H₄³⁺ as a trapezoid, lowest π state: a lower bound from the local energy of a combination of Slater functions

An electron moves around these fixed nuclei, with positions (x, y, z) in bohr:
  1: charge 1 at (−1.39, 1.6, 0)
  2: charge 1 at (−1.39, −1.6, 0)
  3: charge 1 at (1.39, 3.2, 0)
  4: charge 1 at (1.39, −3.2, 0)
E is the lowest level that is odd in z. In atomic units, without the constant repulsion between the nuclei, H = −∇²/2 + V, where V is the sum over the nuclei of −(charge)/(distance from the nucleus). The lowest such state is χ = z times a positive function, as it has no nodes beyond those that its symmetry forces. Since ∇²χ = 0, ∇²(χf) = χΔf, where Δf = ∇²f + 2∇χ·∇f/χ.
A variational calculation with many Gaussians gives E ≈ −0.8228 (computed). The task is to prove a lower bound without a basis set.

Terms that are alike share a coefficient, and are written as sums:
  Σ is over all the nuclei
  Σ_A is over nuclei 1 and 2
  Σ_K is over the pair (1, 2), 3.2 apart
  Σ_L is over the pairs (1, 3) and (2, 4), 3.2 apart
  Σ_M is over the pair (3, 4), 6.4 apart
Inside a sum, a is the electron's distance from the first nucleus and b from the second. So |∇a| = 1 and Δa = 4/a, and c = ∇a·∇b is the cosine of the angle between the directions to the two nuclei. Also r² = x² + y² + z².

For a positive function P, which may have cusps but no kink across a surface, the local energy of φ = χP is
  W = Hφ/φ = V − ΔP/(2P).
For any state ψ of this symmetry, integration by parts gives ⟨ψ|H − W|ψ⟩ = ∫|∇ψ − ψ∇φ/φ|²/2 ≥ 0, so E ≥ inf W (Barta's inequality). If P is a linear combination of fixed functions, W ≥ a given bound is one linear constraint on the coefficients for each point, so the best bound comes from linear programs, and needs no integrals. Only a few constraints are active. Adding a multiple of f to P changes W at the rate ((V − W)f − Δf/2)/P. The sum of these rates, weighted by the active constraints' Lagrange multipliers, is the rate at which the best bound starts to change, so it gives the coefficient's sign. The exception is an f that outgrows P far away, as a negative coefficient would then make P negative. Limits are for ε → 0⁺. Where W diverges, the constraint is that its leading coefficient is not negative, and the rates are those of that coefficient. The rates use the printed coefficients. Multipliers and optimized values are only computed. The multipliers add up to 1, apart from those where W diverges, and negligible ones are left out. “Proved” means that P > 0 and W ≥ the bound were verified for all configurations by interval arithmetic on boxes, with 1/r as a coordinate far away, and with each pole bounded through its coefficient. Proved bounds are rounded down, and the gaps and their percentages come from the bounds and E as printed.

Far away, W tends to −k²/2 if P falls off as exp(−kr), so the bound can only approach E if k ≤ √(−2E) ≈ 1.28. Start with equal orbitals on all the nuclei, P = Σ(exp(−1.2a)). At a nucleus, W has a pole with coefficient 2.4/P minus the charge. For one nucleus of each kind:
  nucleus 1: P ≈ 1.044, coefficient 1.299
  nucleus 3: P ≈ 1.023, coefficient 1.346
No pole is negative, and E ≥ −1.24 is proved, which leaves a gap of 0.42 to the computed E. W is lowest at (0.9, 0, 0), 2.8 from nuclei 1 and 2, which is constraint (1).

Each new term comes from a scan of simple ones, with exponents and constants sized from the variational calculation. Every candidate in turn is added, with all the coefficients roughly optimized, and is set aside if that fails or makes them very large. One of the rest is picked by how close its bound comes to the computed E, with a penalty for a long formula. The other candidates shown are sampled afterwards, favouring those that gain, but leaving out any that beat it or nearly tie. Pairs of the candidates shown are tried too, though some may be skipped. A pair is kept only if it looks clearly better than those tried that include the term picked and have no tiny coefficient. The search also tries dropping a term that it added earlier. These tries are reported only when they are adopted.

Round 1. About 90 candidates are tried for a term βf, including these:
  f = Σ_L((a + b)² exp(−0.6a − 0.6b)), Δf = Σ_L((8(a + b)/a − 2.4(a + b)²/a + 8(a + b)/b − 2.4(a + b)²/b + 4(1 + c) − 4.8(1 + c)(a + b) + 0.72(1 + c)(a + b)²) exp(−0.6a − 0.6b)). It outgrows P far away, so β ≥ 0.
  f = Σ_M(ab exp(−a − b)), Δf = Σ_M((4a/b + 4b/a − 6a − 6b + 2c + 2ab − 2ac − 2bc + 2abc) exp(−a − b)).
  f = Σ_K((a + b) exp(−0.6a − 0.6b)), Δf = Σ_K((4/a − 2.4(a + b)/a + 4/b − 2.4(a + b)/b − 2.4(1 + c) + 0.72(1 + c)(a + b)) exp(−0.6a − 0.6b)). It outgrows P far away, so β ≥ 0.
  f = Σ_M((a − b)² exp(−0.6a − 0.6b)), Δf = Σ_M((8(a − b)/a − 2.4(a − b)²/a − 8(a − b)/b − 2.4(a − b)²/b + 4(1 − c) + 0.72(1 + c)(a − b)²) exp(−0.6a − 0.6b)).
  f = Σ_K((a + b)² exp(−0.6a − 0.6b)), Δf = Σ_K((8(a + b)/a − 2.4(a + b)²/a + 8(a + b)/b − 2.4(a + b)²/b + 4(1 + c) − 4.8(1 + c)(a + b) + 0.72(1 + c)(a + b)²) exp(−0.6a − 0.6b)). It outgrows P far away, so β ≥ 0.
  f = Σ_K((a − b)² exp(−0.6a − 0.6b)), Δf = Σ_K((8(a − b)/a − 2.4(a − b)²/a − 8(a − b)/b − 2.4(a − b)²/b + 4(1 − c) + 0.72(1 + c)(a − b)²) exp(−0.6a − 0.6b)).
With all the coefficients optimized again:
  f | rate at (1) | best β | bound
  Σ_L((a + b)² exp(−0.6a − 0.6b)) | 4.2 | 0.069 | −1.16
  Σ_M(ab exp(−a − b)) | 0.12 | 9.0 | −1.09
  Σ_K((a + b) exp(−0.6a − 0.6b)) | 0.55 | 1.1 | −1.06
  Σ_M((a − b)² exp(−0.6a − 0.6b)) | −0.72 | −0.22 | −1.13
  Σ_K((a + b)² exp(−0.6a − 0.6b)) | 2.5 | 0.043 | −1.18
  Σ_K((a − b)² exp(−0.6a − 0.6b)) | −0.41 | −0.38 | −1.13
Keep Σ_K((a + b) exp(−0.6a − 0.6b)), so that P = Σ(exp(−1.2a)) + β Σ_K((a + b) exp(−0.6a − 0.6b)).
With β = 1, E ≥ −1.07 is proved, which leaves a gap of 0.25.
At the optimum, the active constraint is:
  (1) (0.8, 1.3, 0), 2.0 from nucleus 3: multiplier 1

Round 2. About 90 candidates are tried for a term γf, including these:
  f = Σ_L(ab exp(−2a − 2b)), Δf = Σ_L((4a/b + 4b/a − 12a − 12b + 2c + 8ab − 4ac − 4bc + 8abc) exp(−2a − 2b)).
  f = Σ_M(exp(−a − b)), Δf = Σ_M((−4/a − 4/b + 2 + 2c) exp(−a − b)).
  f = Σ_L(ab exp(−a − b)), Δf = Σ_L((4a/b + 4b/a − 6a − 6b + 2c + 2ab − 2ac − 2bc + 2abc) exp(−a − b)).
  f = Σ_L(exp(−0.6a − 0.6b)), Δf = Σ_L((−2.4/a − 2.4/b + 0.72(1 + c)) exp(−0.6a − 0.6b)).
  f = Σ_K((a − b)² exp(−0.6a − 0.6b)).
With all the coefficients optimized again:
  f | rate at (1) | best γ | bound
  Σ_L(ab exp(−2a − 2b)) | 0.0022 | 9.8 | −1.055
  Σ_M(exp(−a − b)) | 0.0040 | 25 | −1.012
  Σ_L(ab exp(−a − b)) | 0.11 | 1.8 | −1.016
  Σ_L(exp(−0.6a − 0.6b)) | 0.095 | 1.3 | −1.020
  Σ_K((a − b)² exp(−0.6a − 0.6b)) | −0.010 | no gain (meaning under about 1% of what is left to gain)
Keep Σ_M(exp(−a − b)), so that P = Σ(exp(−1.2a)) + β Σ_K((a + b) exp(−0.6a − 0.6b)) + γ Σ_M(exp(−a − b)).
With γ = 20 and β = 0.9, E ≥ −1.015 is proved, which leaves a gap of 0.19.
At the optimum, the active constraints are:
  (1) (−1, 0, 0), 1.6 from nuclei 1 and 2: multiplier 0.85
  (2) (0.3, 1.8, 0), 1.7 from nucleus 1: multiplier 0.15

Round 3. About 90 candidates are tried for a term δf, including these:
  f = Σ_K((a − b)² exp(−0.6a − 0.6b)).
  f = Σ_K(ab exp(−2a − 2b)), Δf = Σ_K((4a/b + 4b/a − 12a − 12b + 2c + 8ab − 4ac − 4bc + 8abc) exp(−2a − 2b)).
  f = Σ_A(a² exp(−2a)), Δf = Σ_A((10 − 16a + 4a²) exp(−2a)).
  f = x² exp(−1.2√(5 + r²))/(5 + r²), Δf = (2/(5 + r²) − 10.8x²/((5 + r²)√(5 + r²)) − 18x²/(5 + r²)² + 1.44r²x²/(5 + r²)² + 6r²x²/((5 + r²)²√(5 + r²)) + 8r²x²/(5 + r²)³) exp(−1.2√(5 + r²)).
  f = Σ_A(exp(−2a)), Δf = Σ_A((4 − 8/a) exp(−2a)).
  f = Σ_M((a + b)² exp(−0.6a − 0.6b)), Δf = Σ_M((8(a + b)/a − 2.4(a + b)²/a + 8(a + b)/b − 2.4(a + b)²/b + 4(1 + c) − 4.8(1 + c)(a + b) + 0.72(1 + c)(a + b)²) exp(−0.6a − 0.6b)). It outgrows P far away, so δ ≥ 0.
  f = Σ_L(ab exp(−2a − 2b)).
With all the coefficients optimized again:
  f | rates at (1), (2) | weighted sum | best δ | bound
  Σ_K((a − b)² exp(−0.6a − 0.6b)) | −0.74, 0.098 | −0.61 | −0.068 | −0.980
  Σ_K(ab exp(−2a − 2b)) | 0.015, −0.00039 | 0.013 | 8.6 | −0.978
  Σ_A(a² exp(−2a)) | 0.088, 0.065 | 0.085 | 0.85 | −0.966
  x² exp(−1.2√(5 + r²))/(5 + r²) | 0.019, −0.0070 | 0.015 | 1.1 | −1.001
  Σ_A(exp(−2a)) | −0.029, −0.019 | −0.028 | −0.41 | −1.000
  Σ_M((a + b)² exp(−0.6a − 0.6b)) | −0.31, −0.24 | −0.30 | no gain
  Σ_L(ab exp(−2a − 2b)) | −0.00046, 0.015 | 0.0019 | 5.3 | −1.010
Keep Σ_A(a² exp(−2a)), so that P = Σ(exp(−1.2a)) + β Σ_K((a + b) exp(−0.6a − 0.6b)) + γ Σ_M(exp(−a − b)) + δ Σ_A(a² exp(−2a)).
With δ = 0.8, γ = 60 and β = 1, E ≥ −0.968 is proved, which leaves a gap of 0.15.

So far, P = Σ(exp(−1.2a)) + Σ_K((a + b) exp(−0.6a − 0.6b)) + 60 Σ_M(exp(−a − b)) + 0.8 Σ_A(a² exp(−2a))
gives E ≥ −0.968. The gap is 18% of the binding energy, −E.

The search went further, and tried other values of k. Those steps are left out, as each gained little or was not proved, but they did lead to a better bound. The best one proved is E ≥ −0.955, which leaves a gap of 0.13, and comes from
  P = Σ(exp(−1.2a)) + 0.7 Σ_K((a + b) exp(−0.6a − 0.6b)) + 10 Σ_M(exp(−a − b)) + 1.1 Σ_A(a² exp(−2a)) + 6 Σ_M(ab exp(−a − b)).